Two strictly correlated electrons in a dome-shaped cloud with a Gaussian core

In continuous three-dimensional space, two electrons have a density ρ that is the sum of a part ∝ exp(−r²), holding 1, and a part ∝ (1 − r²/36)³ for r < 6, holding 1. Pairs at distance d repel with w = exp(−d/2)/d. V is the least mean repulsion of any plan, a joint distribution of the two positions with density ρ.

Bounds on the repulsion are rounded outwards (lower ones down, upper ones up). Gaps come from the printed numbers.

The distance is at most r₁ + r₂, with equality on opposite sides of the centre. Its mean is therefore at most ∫rρ ≈ 1·1.128 + 1·(189/64) ≈ 4.081, and as w is falling and convex, V ≥ w(∫rρ) ≥ 0.0318. Convexity also makes it best to match small radii with large ones, since swapping partners brings two distances closer together whenever one pair has both larger radii. With N(r) the mean number within r, the optimal plan has N(r₁) = t and N(r₂) = 2 − t, for t uniform in (0, 1). The two radii meet at r = 1.69.

To bound its energy, cut t into K equal slices. Since w is convex, a pair's mean repulsion in a slice is at least w at its mean distance (Jensen), and at most the chord of w there, drawn across all distances that the positions' ranges allow (w at the least, if they are unbounded). For K = 5, with the chords from unrounded radii:
t | inner radius | outer radius | mean distance | repulsion ≥ | ≤
0 to 0.2 | 0 to 0.694 | 3.90 to ∞ | 0.504 + 4.42 | 0.0173 | 0.0365
0.2 to 0.4 | 0.694 to 0.938 | 3.25 to 3.90 | 0.8206 + 3.564 | 0.0254 | 0.0270
0.4 to 0.6 | 0.938 to 1.16 | 2.68 to 3.25 | 1.05 + 2.96 | 0.0335 | 0.0352
0.6 to 0.8 | 1.16 to 1.39 | 2.12 to 2.68 | 1.272 + 2.394 | 0.0436 | 0.0460
0.8 to 1 | 1.39 to 1.69 | 1.69 to 2.12 | 1.534 + 1.890 | 0.0527 | 0.0553

Averaging over the slices, with the last upper bound standing for V in gap/V:
K | V ≥ | V ≤ | gap/V | time
1 | 0.0318 | 0.2544 | 642% | <0.01 s
2 | 0.0339 | 0.0683 | 99.21% | <0.01 s
5 | 0.03450 | 0.04000 | 16% | 0.01 s
20 | 0.03465 | 0.03515 | 1.4% | 0.03 s
100 | 0.034669 | 0.034708 | 0.11% | 0.1 s
500 | 0.0346698 | 0.0346735 | 0.011% | 0.7 s

The dual certificate is the Kantorovich potential u, with u′(r) = w′(r + f), where f is the partner's radius, and u(∞) = 0. Then u(r₁) + u(r₂) − w(d) is greatest on the plan, where it equals 0.1298, so V = ∫ρu − 0.1298. Uncertified values:
r | N(r) | f | w(r + f) | u(r) | u(f)
0.24 | 0.010 | 5.15 | 0.0125 | 0.1281 | 0.0142
0.41 | 0.049 | 4.67 | 0.0155 | 0.1264 | 0.0189
0.62 | 0.150 | 4.10 | 0.0200 | 0.1238 | 0.0260
0.82 | 0.298 | 3.565 | 0.0255 | 0.1205 | 0.0347
0.99 | 0.447 | 3.116 | 0.0313 | 0.1170 | 0.0440
1.2 | 0.638 | 2.57 | 0.0403 | 0.1114 | 0.0588
1.3 | 0.725 | 2.322 | 0.0451 | 0.1081 | 0.0669
1.5 | 0.879 | 1.928 | 0.0526 | 0.1003 | 0.0820
1.8 | 1.060 | 1.591 | 0.0541 | 0.0874 | 0.0965
2.4 | 1.303 | 1.267 | 0.0436 | 0.0642 | 0.1092
3.3 | 1.616 | 0.920 | 0.0287 | 0.0399 | 0.1186
4.1 | 1.850 | 0.620 | 0.0200 | 0.0260 | 0.1238